Density-matrix bounds for triplet diaminocarbene (H₂NCNH₂) as it twists about C–N1, (6e, 6o)

The model geometry, chosen for the triplet, is C2, with these bond lengths in Å: each C–N 1.38; N1–H1, N2–H4 1.02; N1–H2, N2–H3 1.01. Angles: N2–C–N1 124°, H1–N1–C 117°, H2–N1–C 115°. Dihedrals: N2–C–N1–H1 −80°, H2–N1–C–N2 147°. From there the two halves turn rigidly about C–N1, until the dihedral H1–N1–C–N2 is θ = 0°, 30°, 60°, 90°, 120°, 150° and 180°. At each point H is the Coulomb Hamiltonian of 6 electrons in the 6 natural orbitals of a triplet CASSCF/cc-pVDZ solution, with 9 inner orbitals kept full. This finite model is defined by its integrals in double precision, and its lower bounds say nothing about the continuum.

Orbitals at 90° (main atomic weights):
1: σ(C–N); C 2s 38%, N2 2p 28%, N1 2p 20%
2: σ(C–N); C 2p 39%, N1 2p 30%, N2 2p 19%
3: on C; C 2p 63%, C 2s 20%
4: on C; C 2p 80%
5: σ*(C–N); C 2s 30%, C 2p 24%, N1 2p 18%
6: σ*(C–N); C 2p 53%, N2 2p 16%

E(θ) is H's lowest triplet eigenvalue, in millihartree (mEh) from −148.996 hartree. The correlation energy will mean its depth below Φ, the high-spin determinant of these orbitals with most weight in that state. How do the lower bounds hold up along this path, and what do they prove about its shape?

Energy bounds are rounded outwards (lower ones down, upper ones up). The gaps and percentages that follow come from the printed numbers, and are rounded up where marked ≤.

⟨H⟩ is linear in the one- and two-electron density matrices (the moments), so its minimum under conditions that every state obeys is a lower bound, here certified in interval arithmetic. The minimizing moments are called the optimum. With annihilators a, occupations n = a†a and their total N, ⟨B†B⟩ ≥ 0 for any linear combination B of monomials aa (D), a†a† (Q) or a†a (G). For aaa (T1) or a†aa (T2), the three-electron terms cancel in ⟨B†B + BB†⟩ ≥ 0. With S_z = S = 1, the sum rules are ⟨X(N↑ − 4)⟩ = ⟨X(N↓ − 2)⟩ = ⟨XS₊⟩ = 0 for X = 1 or a†a.

Full CI gives the trial state Ψ, which is numerically exact, so the gaps below are the lower bounds' own slack.
θ | natural occupations | weight of Φ | correlation energy | E ≤
0° | 1.99 1.98 1.00 1.00 0.02 0.01 | 0.98 | 34.7 | −26.442
30° | 1.99 1.98 1.00 1.00 0.02 0.01 | 0.98 | 34.7 | −28.692
60° | 1.99 1.98 1.00 1.00 0.02 0.01 | 0.98 | 34.6 | −33.068
90° | 1.99 1.98 1.00 1.00 0.02 0.01 | 0.98 | 34.5 | −34.617
120° | 1.99 1.98 1.00 1.00 0.02 0.01 | 0.98 | 34.4 | −31.244
150° | 1.99 1.98 1.00 1.00 0.02 0.01 | 0.98 | 34.5 | −26.492
180° | 1.99 1.98 1.00 1.00 0.02 0.01 | 0.98 | 34.6 | −25.773

Lower bounds, with each gap as a share of the correlation energy:
θ | DQ | DQG | DQG+T1 | DQG+T1+T2
0° | −57.3 (89%) | −27.961 (4.4%) | −26.519 (0.22%) | −26.445 (0.0086%)
30° | −59.4 (88%) | −30.129 (4.1%) | −28.770 (0.22%) | −28.695 (0.0086%)
60° | −63.5 (88%) | −34.432 (3.9%) | −33.140 (0.21%) | −33.070 (≤ 0.0058%)
90° | −65.1 (88%) | −36.001 (4.0%) | −34.688 (0.21%) | −34.620 (0.0087%)
120° | −62.0 (89%) | −32.711 (4.3%) | −31.317 (0.21%) | −31.246 (≤ 0.0059%)
150° | −57.2 (89%) | −28.016 (4.4%) | −26.565 (0.21%) | −26.494 (≤ 0.0058%)
180° | −56.5 (89%) | −27.293 (4.4%) | −25.850 (0.22%) | −25.776 (0.0087%)
mean seconds | 0.8 | 1.4 | 2.3 | 14

Next is the DQG optimum, uncertified. An eigenvalue is the least value of a condition's mean square over B with coefficients of norm 1 (– if above −10⁻⁵).
θ | DQG gap | largest difference from Ψ's occupations | T1 eigenvalue | T2 eigenvalue | gap closed by T1
0° | 1.519 | 0.0011 | −0.0018 | −0.0027 | 95%
30° | 1.437 | 0.0010 | −0.0016 | −0.0024 | 95%
60° | 1.364 | 0.0009 | −0.0015 | −0.0023 | 95%
90° | 1.384 | 0.0010 | −0.0015 | −0.0023 | 95%
120° | 1.467 | 0.0010 | −0.0017 | −0.0025 | 95%
150° | 1.524 | 0.0012 | −0.0018 | −0.0028 | 95%
180° | 1.520 | 0.0011 | −0.0018 | −0.0027 | 95%

At 90°, Ψ has the leading weights |221100⟩ 0.983, |111111⟩ 0.0045, |201102⟩ 0.0021 (digits are occupations of that point's natural orbitals, in order). The DQG optimum violates T1, for example on orbitals 2 [σ(C–N)], 3 [on C] and 5, 6 [σ*(C–N)]. Take B₁ = a₆↓a₃↓a₂↑ and B₂ = a₆↓a₅↓a₂↑ (braces are anticommutators).
rounded mean of | Ψ | DQG
{B₁†, B₁} = n₂↑n₃↓n₆↓ + (1−n₂↑)(1−n₃↓)(1−n₆↓) = 1 − n₂↑ − n₃↓ − n₆↓ + n₂↑n₃↓ + n₂↑n₆↓ + n₃↓n₆↓ | 0.00385 | 0.00286
{B₂†, B₂} = n₂↑n₅↓n₆↓ + (1−n₂↑)(1−n₅↓)(1−n₆↓) | 0.00132 | 0.00116
{B₁†, B₂} = [n₂↑n₆↓ − (1−n₂↑)(1−n₆↓)]a†₃↓a₅↓ = −(1 − n₂↑ − n₆↓)a†₃↓a₅↓ | −0.00158 | −0.00212
In the last column the cross term's size exceeds the Cauchy–Schwarz limit √(0.00286×0.00116) = 0.00182. For B = B₁ + 2B₂, ⟨B†B + BB†⟩ = 0.00286 + 4×0.00116 − 4×0.00212 = −0.00098, against 0.00281 in Ψ. Alone, this 2×2 block gives E ≥ −35.997, closing 0.3% of the gap.

That optimum also violates T2, for example on orbitals 1, 2 [σ(C–N)], 3 [on C] and 5, 6 [σ*(C–N)]. Take B₁ = a†₅↓a₃↑a₂↑, B₂ = a†₁↓a₅↑a₂↑ and B₃ = a†₂↓a₆↑a₂↑.
rounded mean of | Ψ | DQG
{B₁†, B₁} = n₂↑n₃↑(1−n₅↓) + (1−n₂↑)(1−n₃↑)n₅↓ = n₅↓ + n₂↑n₃↑ − n₂↑n₅↓ − n₃↑n₅↓ | 0.98743 | 0.98801
{B₂†, B₂} = (1−n₁↓)n₂↑n₅↑ + n₁↓(1−n₂↑)(1−n₅↑) | 0.00627 | 0.00604
{B₃†, B₃} = n₂↑(1−n₂↓)n₆↑ + (1−n₂↑)n₂↓(1−n₆↑) | 0.00270 | 0.00222
{B₁†, B₂} = [n₂↑ + (1−n₂↑)]a†₁↓a†₃↑a₅↓a₅↑ = a†₁↓a†₃↑a₅↓a₅↑ | −0.01759 | −0.01938
{B₁†, B₃} = −[n₂↑ + (1−n₂↑)]a†₂↓a†₃↑a₆↑a₅↓ = −a†₂↓a†₃↑a₆↑a₅↓ | 0.01794 | 0.02706
{B₂†, B₃} = −[n₂↑ + (1−n₂↑)]a†₂↓a†₅↑a₆↑a₁↓ = −a†₂↓a†₅↑a₆↑a₁↓ | −0.00388 | −0.00354
For B = B₁ − 21B₂ − 41B₃, the last column gives ⟨B†B + BB†⟩ = 0.98801 + 441×0.00604 + 1681×0.00222 + 42×0.01938 − 82×0.02706 − 1722×0.00354 = −0.11737, against 0.87754 in Ψ. Alone, this 3×3 block gains next to nothing.

At 150°, where the DQG gap is largest in mEh, Ψ has the leading weights |221100⟩ 0.983, |111111⟩ 0.0046, |201102⟩ 0.0023. The DQG optimum violates T1, for example on orbitals 2 [σ(C–N)], 3 [on C] and 5, 6 [σ*(C–N)]. Take B₁ = a₆↓a₃↓a₂↑ and B₂ = a₆↓a₅↓a₂↑.
rounded mean of | Ψ | DQG
{B₁†, B₁} = n₂↑n₃↓n₆↓ + (1−n₂↑)(1−n₃↓)(1−n₆↓) = 1 − n₂↑ − n₃↓ − n₆↓ + n₂↑n₃↓ + n₂↑n₆↓ + n₃↓n₆↓ | 0.0036 | 0.0024
{B₂†, B₂} = n₂↑n₅↓n₆↓ + (1−n₂↑)(1−n₅↓)(1−n₆↓) | 0.0014 | 0.0012
{B₁†, B₂} = [n₂↑n₆↓ − (1−n₂↑)(1−n₆↓)]a†₃↓a₅↓ = −(1 − n₂↑ − n₆↓)a†₃↓a₅↓ | 0.0018 | 0.0025
In the last column the cross term's size exceeds the Cauchy–Schwarz limit √(0.0024×0.0012) = 0.0017. For B = B₁ − B₂, ⟨B†B + BB†⟩ = 0.0024 + 0.0012 − 2×0.0025 = −0.0014, against 0.0014 in Ψ. Alone, this 2×2 block gives E ≥ −27.989, closing 1.8% of the gap.

That optimum also violates T2, for example on orbitals 1, 2 [σ(C–N)], 3 [on C] and 5, 6 [σ*(C–N)]. Take B₁ = a†₃↓a₂↑a₁↑, B₂ = a†₁↓a₅↑a₂↑ and B₃ = a†₂↓a₆↑a₂↑.
rounded mean of | Ψ | DQG
{B₁†, B₁} = n₁↑n₂↑(1−n₃↓) + (1−n₁↑)(1−n₂↑)n₃↓ = n₃↓ + n₁↑n₂↑ − n₁↑n₃↓ − n₂↑n₃↓ | 0.98639 | 0.98687
{B₂†, B₂} = (1−n₁↓)n₂↑n₅↑ + n₁↓(1−n₂↑)(1−n₅↑) | 0.00634 | 0.00568
{B₃†, B₃} = n₂↑(1−n₂↓)n₆↑ + (1−n₂↑)n₂↓(1−n₆↑) | 0.00267 | 0.00197
{B₁†, B₂} = −[n₂↑ + (1−n₂↑)]a†₁↑a†₁↓a₅↑a₃↓ = −a†₁↑a†₁↓a₅↑a₃↓ | 0.00731 | −0.00678
{B₁†, B₃} = −[n₂↑ + (1−n₂↑)]a†₁↑a†₂↓a₆↑a₃↓ = −a†₁↑a†₂↓a₆↑a₃↓ | 0.01479 | 0.01437
{B₂†, B₃} = −[n₂↑ + (1−n₂↑)]a†₂↓a†₅↑a₆↑a₁↓ = −a†₂↓a†₅↑a₆↑a₁↓ | 0.00389 | 0.00335
For B = B₁ + 20B₂ − 34B₃, the last column gives ⟨B†B + BB†⟩ = 0.98687 + 400×0.00568 + 1156×0.00197 − 40×0.00678 − 68×0.01437 − 1360×0.00335 = −0.26817, against 0.60519 in Ψ. Alone, this 3×3 block gives E ≥ −28.011, closing 0.3% of the gap.

At 180°, Ψ has the leading weights |221100⟩ 0.983, |111111⟩ 0.0046, |201102⟩ 0.0023. The DQG optimum violates T1, for example on orbitals 2 [σ(C–N)], 3 [on C] and 5, 6 [σ*(C–N)]. Take B₁ = a₆↓a₃↓a₂↑ and B₂ = a₆↓a₅↓a₂↑.
rounded mean of | Ψ | DQG
{B₁†, B₁} = n₂↑n₃↓n₆↓ + (1−n₂↑)(1−n₃↓)(1−n₆↓) = 1 − n₂↑ − n₃↓ − n₆↓ + n₂↑n₃↓ + n₂↑n₆↓ + n₃↓n₆↓ | 0.00367 | 0.00256
{B₂†, B₂} = n₂↑n₅↓n₆↓ + (1−n₂↑)(1−n₅↓)(1−n₆↓) | 0.00144 | 0.00125
{B₁†, B₂} = [n₂↑n₆↓ − (1−n₂↑)(1−n₆↓)]a†₃↓a₅↓ = −(1 − n₂↑ − n₆↓)a†₃↓a₅↓ | −0.00166 | −0.00221
In the last column the cross term's size exceeds the Cauchy–Schwarz limit √(0.00256×0.00125) = 0.00179. For B = B₁ + B₂, ⟨B†B + BB†⟩ = 0.00256 + 0.00125 − 2×0.00221 = −0.00061, against 0.00179 in Ψ. Alone, this 2×2 block, the better of two tried, gives E ≥ −27.285, closing 0.5% of the gap.

One point's lower bound and another's upper bound enclose E(180°) − E(90°), which the trial energies put at 8.844.
conditions | at least | at most | width over that
DQG | −27.293 − (−34.617) = 7.324 | −25.773 − (−36.001) = 10.228 | 33%
DQG+T1 | −25.850 − (−34.617) = 8.767 | −25.773 − (−34.688) = 8.915 | 1.7%
DQG+T1+T2 | −25.776 − (−34.617) = 8.841 | −25.773 − (−34.620) = 8.847 | 0.068%
DQG proves that 90° is the lowest of these points in this orbital space, whereas DQ cannot rule out 0°, 30°, 60°, 120°, 150° or 180°.